Ternary alloy on the square lattice: how to share the energy among clusters

The infinite square lattice consists of the integer points (x, y), with metric R² = x² + y². Each site holds an atom X, Y or Z. An X or Y has the energy −μ, and a pair of them has V, labelled by its symmetry class and species. Z has no energy.

class | R² | example | pairs per site
1 | 1 | (0,0) to (1,0) | 2
2 | 2 | (0,0) to (1,1) | 2

Bound the ground-state energy per site, E₀, for (V₁_XX, V₁_YY, V₁_XY, V₂_XX, V₂_YY, V₂_XY, μ_X, μ_Y) = (5, 3, 2, 1, 2, −2, 3, 10), (5, 3, −1, −3, 3, −1, 4, 7) and (10, −7, 8, 4, 5, −3, 21, 7).

With θ and P the fractions of sites and of ordered pairs that hold those species, the energy per site is E = 2V₁_XX P₁_XX + 2V₁_YY P₁_YY + 4V₁_XY P₁_XY + 2V₂_XX P₂_XX + 2V₂_YY P₂_YY + 4V₂_XY P₂_XY − μ_X θ_X − μ_Y θ_Y. If a cluster's energy ε averages to E over its symmetry images, then E₀ ≥ min ε. Equal shares divide each coefficient by the number of such terms in the cluster. Optimized shares, from a linear program, move weight between terms that are congruent under the lattice's symmetries. Consistent marginals also allow differences of congruent products that are not in H, which average to zero too. Every bound is checked exactly on all states. The clusters need not be nested, and a site's letter also stands for its value.

sites | cluster | terms in θ_X, θ_Y, P₁_XX, P₁_YY, P₁_XY, P₂_XX, P₂_YY, P₂_XY | states up to symmetry
4 | a (0,0), b (1,0), c (0,1), d (1,1) | 4, 4, 4, 4, 8, 2, 2, 4 | 21
5 | a (0,−1), b (−1,0), c (0,0), d (1,0), e (0,1) | 5, 5, 4, 4, 8, 4, 4, 8 | 63
6 | a (0,0), b (1,0), c (2,0), d (0,1), e (1,1), f (2,1) | 6, 6, 7, 7, 14, 4, 4, 8 | 216
7 | a (0,0), b (1,0), c (0,1), d (1,1), e (2,1), f (1,2), g (2,2) | 7, 7, 8, 8, 16, 6, 6, 12 | 648

The 4-site cluster can be checked by hand. The table below lists its states up to symmetry, with their sums of the terms in θ_X, θ_Y, P₁_XX, P₁_YY, P₁_XY, P₂_XX, P₂_YY, P₂_XY, and their energies.
For (5, 3, 2, 1, 2, −2, 3, 10), equal shares for (θ_X, θ_Y, P₁_XX, P₁_YY, P₁_XY, P₂_XX, P₂_YY, P₂_XY) are (−3/4, −5/2, 5/2, 3/2, 1, 1, 2, −2), which gives ε₁ ≥ −21/4.
For (5, 3, −1, −3, 3, −1, 4, 7), equal shares are (−1, −7/4, 5/2, 3/2, −1/2, −3, 3, −1), which gives ε₂ ≥ −31/4.
For (10, −7, 8, 4, 5, −3, 21, 7), equal shares are (−21/4, −7/4, 5, −7/2, 4, 4, 5, −3), which gives ε₃ ≥ −45/4.

abcd | sums of its terms | 4ε₁ | 4ε₂ | 4ε₃
ZZZZ | 0, 0, 0, 0, 0, 0, 0, 0 | 0 | 0 | 0
ZZZX | 1, 0, 0, 0, 0, 0, 0, 0 | −3 | −4 | −21
ZZZY | 0, 1, 0, 0, 0, 0, 0, 0 | −10 | −7 | −7
ZZXX | 2, 0, 1, 0, 0, 0, 0, 0 | 4 | 2 | −22
ZZXY | 1, 1, 0, 0, 1, 0, 0, 0 | −9 | −13 | −12
ZZYY | 0, 2, 0, 1, 0, 0, 0, 0 | −14 | −8 | −28
ZXXZ | 2, 0, 0, 0, 0, 1, 0, 0 | −2 | −20 | −26
ZXXX | 3, 0, 2, 0, 0, 1, 0, 0 | 15 | −4 | −7
ZXXY | 2, 1, 0, 0, 2, 1, 0, 0 | −4 | −31 | −1
ZXYZ | 1, 1, 0, 0, 0, 0, 0, 1 | −21 | −15 | −40
ZXYX | 2, 1, 1, 0, 1, 0, 0, 1 | −10 | −11 | −25
ZXYY | 1, 2, 0, 1, 1, 0, 0, 1 | −21 | −18 | −45
ZYYZ | 0, 2, 0, 0, 0, 0, 1, 0 | −12 | −2 | 6
ZYYX | 1, 2, 0, 0, 2, 0, 1, 0 | −7 | −10 | 17
ZYYY | 0, 3, 0, 2, 0, 0, 1, 0 | −10 | 3 | −29
XXXX | 4, 0, 4, 0, 0, 2, 0, 0 | 36 | 0 | 28
XXXY | 3, 1, 2, 0, 2, 1, 0, 1 | 5 | −19 | 6
XXYY | 2, 2, 1, 1, 2, 0, 0, 2 | −18 | −18 | −42
XYYX | 2, 2, 0, 0, 4, 1, 1, 0 | 2 | −30 | 44
XYYY | 1, 3, 0, 2, 2, 0, 1, 1 | −13 | −9 | −30
YYYY | 0, 4, 0, 4, 0, 0, 2, 0 | 0 | 20 | −44

For (5, 3, 2, 1, 2, −2, 3, 10), take species Y at (0,0); species X at (1,1); otherwise species Z, with periods (2,0), (0,2) (4-site 2×2 cell). Its moments (θ_X, θ_Y, P₁_XX, P₁_YY, P₁_XY, P₂_XX, P₂_YY, P₂_XY) are (1/4, 1/4, 0, 0, 0, 0, 0, 1/4), so E₀ ≤ −21/4. The table gives a lowest state of each cluster under equal shares, and its lower bounds. Gaps, in brackets, are relative to the ordering energy (a uniformly random configuration’s energy minus this one’s), −17/9 + 21/4 = 121/36. Consistent marginals gain nothing over optimized shares on these clusters. An entry “same” repeats the bound to its left.

sites | lowest state | equal | optimized
4 | ZXYZ | −21/4 | same
5 | XYZYX | −46/5 (118%) | −38/7 (5.3%)
6 | YZYYXY | −265/42 (32%) | −21/4
7 | YXYZYXY | −283/42 (44%) | −21/4

So E₀ = −21/4. On 5 sites equal shares pick XYZYX, which, averaged over the cluster's symmetries, gives ⟨cˣ⟩ = 0 but ⟨aˣ⟩ = 1/2 (aˣ is 1 if a holds X, and otherwise 0), although these are congruent.

For (5, 3, −1, −3, 3, −1, 4, 7), take species Y at (0,0); species Z at (1,1); otherwise species X, with periods (2,0), (0,2) (4-site 2×2 cell). Its moments are (1/2, 1/4, 0, 0, 1/4, 1/2, 0, 0), so E₀ ≤ −31/4. Gaps, in brackets, are relative to the ordering energy, −25/9 + 31/4 = 179/36. Consistent marginals gain nothing over optimized shares on these clusters.

sites | lowest state | equal | optimized
4 | ZXXY | −31/4 | same
5 | XXYXX | −63/5 (98%) | −31/4
6 | XZXYXY | −178/21 (15%) | −31/4
7 | YXXZXXY | −65/7 (31%) | −31/4

So E₀ = −31/4. On 5 sites equal shares pick XXYXX, which gives ⟨aˣcʸ⟩ = 1 but ⟨aʸcˣ⟩ = 0.

For (10, −7, 8, 4, 5, −3, 21, 7), take species X at (0,0); species Z at (0,1); otherwise species Y, with periods (2,0), (0,2) (4-site 2×2 cell). Its moments are (1/4, 1/2, 0, 1/4, 1/8, 0, 0, 1/4), so E₀ ≤ −45/4. Gaps, in brackets, are relative to the ordering energy, −40/9 + 45/4 = 245/36. Consistent marginals gain nothing over optimized shares on these clusters.

sites | lowest state | equal | optimized
4 | ZXYY | −45/4 | same
5 | XYYYX | −88/5 (93%) | −61/5 (14%)
6 | XZXYYY | −181/14 (25%) | −45/4
7 | YXYZYXY | −27/2 (33%) | −45/4

So E₀ = −45/4.

The linear programs for the two largest clusters took 0.09 s on 6 sites and 0.2 s on 7 sites.